Cutting an acyclic C₁₃H₁₅ radical into fragments: lower bounds in the Hubbard model

The molecule is C₁₃H₁₅, with the SMILES [CH2]C(=C)C(C=C)=C(C=C)C=CC=C. Its 13 carbons, numbered in that order, have one π orbital each, and the 12 bonds are 1–2–3, 4–5–6, 7–8–9, 10–11–12–13, 2–4, 4–7 and 7–10. The Hamiltonian is H = −t Σ hᵢⱼ + U Σ nᵢ↑nᵢ↓, where hᵢⱼ = Σσ (c†ᵢσ cⱼσ + h.c.) hops along a bond. Here t = 1 and U = 2, so energies are in units of t.

We bound E₀, the lowest energy of this finite lattice model with 13 π electrons, using interacting pieces of at most six atoms.

Bounds are rounded outwards (lower ones down, upper ones up), unless marked “about”. Gaps and percentages come from the printed numbers.

From above, the best determinant found gives −9.196 and a matrix-product state of bond dimension 200 gives E₀ ≤ −10.052, with a hopping energy of −14.1. For a lower bound, put xᵢ = nᵢ − 1 and qᵢ = xᵢ²/2. Since Σxᵢ = 0, the on-site terms equal 2Σqᵢ. If H is cut into pieces, E₀ is at least the sum of their lowest eigenvalues, each taken over all electron numbers N and spins S (Anderson's bound).

Start with the bonds. Each term is shared equally among those of the 12 pieces that contain it. Like pieces share a row.

piece | how many | N, S | energy ≥
−h₁₂ + 2q₁ + (2/3)q₂ | 2 | 2, 0 | −1.44152
−h₂₄ + (2/3)(q₂ + q₄) | 2 | 2, 0 | −1.69426
−h₄₅ + (2/3)q₄ + q₅ | 3 | 2, 0 | −1.62628
−h₅₆ + q₅ + 2q₆ | 3 | 2, 0 | −1.38601
−h₁₀,₁₁ + q₁₀ + q₁₁ | 2 | 2, 0 | −1.56156

So E₀ ≥ −2×1.44152 − 2×1.69426 − 3×1.62628 − 3×1.38601 − 2×1.56156 = −18.43155. The pieces' ground states disagree: ⟨q₂⟩ is 0.171 in {1, 2} but 0.209 in {2, 4} (the symmetry-averaged trial state has 0.186). Moving a little of a term to the piece where it contributes the higher energy raises the sum.

The next table tunes the shares, then adds a free-electron piece that spans the whole graph (its minimum is −Σ|one-electron levels|), and then lets overlapping pieces trade terms Sᵢ·Sⱼ, xᵢxⱼ and longer hops that cancel in the sum. A piece that lies inside a larger one is dropped.

pieces | how many | atoms in each | equal | tuned | free piece | trades | gap/hopping energy | seconds
bonds | 12 | 2 | −18.432 | −18.365 | −13.166 | −13.166 | 22% | 1.8
stars (an atom and its neighbours) | 8 | 3–4 | −11.699 | −10.850 | −10.847 | −10.831 | 5.5% | 2.7
connected triples | 14 | 3 | −12.987 | −11.993 | −11.444 | −11.389 | 9.5% | 4.3
connected sets of four | 19 | 4 | −13.425 | −10.789 | −10.786 | −10.619 | 4.0% | 12
bonds with all their neighbours | 7 | 4–6 | −12.204 | −10.674 | −10.669 | −10.453 | 2.8% | 22

For the bonds with all their neighbours, the three steps remove 71%, 0.2% and 10% of the equal shares' gap. Without the free piece, the tuned bonds do worse than simply dropping U, which gives about −15.20.

Here is a whole certificate on the bonds with all their neighbours, with the shares from the column “tuned” rounded. One piece is left with no terms. A piece's slack is its mean in the trial state less its bound.

piece | copies | N, S | energy ≥ | slack
−(h₁₂ + h₂₃) − 0.9h₂₄ − 0.2h₄₅ − 0.25h₄₇ + 2(q₁ + q₂ + q₃) + 1.05q₄ | 1 | tie, 5 to 7 electrons | −2.673 | 0.115
−0.1h₂₄ − 0.8h₄₅ − 0.15h₄₇ − h₅₆ + 0.75q₄ + 2(q₅ + q₆) | 1 | tie, 4 to 6 electrons | −1.884 | 0.089
−0.25h₄₇ − 0.75h₇₈ − 0.2h₇,₁₀ − h₈₉ + 0.05q₄ + 0.9q₇ + 2.05q₈ + 2q₉ | 1 | 5, 1/2 | −2.014 | 0.090
−0.35h₄₇ − 0.25h₇₈ − 0.75h₇,₁₀ − 0.6h₁₀,₁₁ + 0.15q₄ + 1.15q₇ − 0.05q₈ + 2.05q₁₀ + 0.35q₁₁ | 1 | 4, 0 or 6, 0 | −1.769 | 0.231
−0.05h₇,₁₀ − 0.2h₁₀,₁₁ − 0.1h₁₁,₁₂ − 0.05q₇ + 0.35(q₁₀ + q₁₁) + 0.1q₁₂ | 1 | 4, 0 | −0.341 | 0.043
−0.2h₁₀,₁₁ − 0.9h₁₁,₁₂ − h₁₂,₁₃ − 0.4q₁₀ + 1.3q₁₁ + 1.9q₁₂ + 2q₁₃ | 1 | 3, 1/2 or 5, 1/2 | −2.030 | 0.091

So E₀ ≥ −2.673 − 1.884 − 2.014 − 1.769 − 0.341 − 2.030 = −10.711. The slacks add up to 0.659, which is this certificate's gap, and 35% of that lies in the piece on {4, 7, 8, 10, 11}. The best entry in the table of all the cuts gives −10.453 ≤ E₀ ≤ −10.052.